O(6) quantum rotors on the sodalite net

Each site of the infinite sodalite net (the corners and edges of space-filling truncated octahedra) has a unit vector n with 6 components, whose squared angular momentum L² has levels l(l + 4). A site has 4 neighbours.
H = ½ Σ L_i² − 8 Σ_⟨ij⟩ n_i·n_j.
Bound the ground-state energy per site, e.

Bounds are rounded outwards (lower ones down, upper ones up). Gaps come from the printed bounds.

Write the coupling as −16n·γn, where the matrix γ has 1/4 on bonds. Then −1 ≤ γ ≤ 1, and dropping L² gives e ≥ −16. Next give each bond the share |γ_ij| of its ends' kinetic energy. Its ground state is rotation invariant, and there it is |γ_ij| times the pendulum L² − 32 cos θ, with cos θ = n_i·n_j, which is tridiagonal on the zonal harmonics C_l, since cos θ C_l = ((l + 4)C_(l+1) + l C_(l−1))/(2l + 4). Its off-diagonal entries are negative, so putting any positive numbers in place of the C_l bounds it by the least ratio of a row's value to its C_l. Successive ratios C_l/C_(l−1) = 0.5, 0.387, 0.305, 0.245, 0.202, 0.215, 1, 1, … give at least −16. The shares add up to ½ per site, so e ≥ −8.000.

Completing a square gives L_i² ≥ div F_i − F_i² for any tangent field F_i. For a matrix B = b(γ), let F_i be the part of (Bn)_i tangent to the sphere, and s = n_i·(Bn)_i. Then L_i² ≥ 5(B_ii − s) + s² − (Bn)_i², and s² − 5s ≥ −25/4. What is left of H is a quadratic form in unit vectors, which its extreme eigenvalue bounds, so
e ≥ (5/2) tr b − 25/8 − ½ max(b² + 32γ),
with the trace taken per site and the maximum over −1 ≤ γ ≤ 1. Closed walks give tr γ² = 4/4² = 1/4, tr γ⁴ = 32/4⁴ and tr γ⁶ = 312/4⁶, while tr γ = tr γ³ = tr γ⁵ = 0.
b = 4.82 − 3.32γ has tr b = 4.82 and b² + 32γ = 23.2324 − 0.0048γ + 11.0224γ² ≤ 34.26, so e ≥ −8.205.
b = 5.64 − 3.31γ − 1.59γ² has tr b = 5.2425 and b² + 32γ = 31.8096 − 5.3368γ − 6.9791γ² + 10.5258γ³ + 2.5281γ⁴ ≤ 32.554, so e ≥ −6.296.
b = 5.68 − 2.82γ − 1.42γ² − 0.93γ³ has tr b = 5.325 and b² + 32γ = 32.2624 − 0.0352γ − 8.1788γ² − 2.556γ³ + 7.2616γ⁴ + 2.6412γ⁵ + 0.8649γ⁶ ≤ 32.263, so e ≥ −5.944.
The spherical model's b = √(32 − 32γ) has tr b ≥ 5.4334 by Gauss quadrature, so e ≥ −5.542, which is the spin-wave energy less 25/8, but for rounding and the error of that quadrature.

From above, independent rotors with |ψ|² = exp(κ cos θ) have ⟨cos θ⟩ = m(κ) = I₃(κ)/I₂(κ) and energy (5/8)κm − 16m². At κ = 8.9, m = 0.74555 and e ≤ −4.746. The bound from a Jastrow state, |ψ|² = exp(−0.22 × potential energy), is only −1.996. If |ψ|² is the distribution of the directions of correlated Gaussian vectors, the bound is only −4.335.

The table collects the lower bounds, by the degree of b. Gaps to −4.746 are relative to the best trial state's |e|, 4.746.
method | e ≥ | gap | seconds
single bonds | −8.000 | 69% | –
degree 1 | −8.205 | 73% | 0.005
degree 2 | −6.296 | 33% | 0.008
degree 3 | −5.944 | 25% | 0.01
degree 5 | −5.664 | 19% | 0.02
degree 8 | −5.570 | 17% | 0.08
square root | −5.542 | 17% | 0.09
So −5.542 ≤ e ≤ −4.746. Second-order perturbation theory gives −(2 × 64)/30 ≈ −4.267, above a trial state. Spin waves give −16 + 5/2 × 5.434 ≈ −2.42, above a trial state.

With the coupling scaled, and the better lower bound's gap relative to the size of the upper bound:
factor | e ≥ (bonds) | e ≥ (square root) | e ≤ | state | gap
1/8 | −0.2562 | −0.0806 | −0.0635 | Jastrow | 27%
1/4 | −0.919 | −0.330 | −0.229 | Gaussian | 44%
1/2 | −2.91 | −1.52 | −1.03 | Gaussian | 48%
2 | −19.88 | −15.92 | −14.85 | product | 7.2%
4 | −46.06 | −39.96 | −38.55 | product | 3.7%
16 | −218.40 | −204.80 | −202.25 | product | 1.3%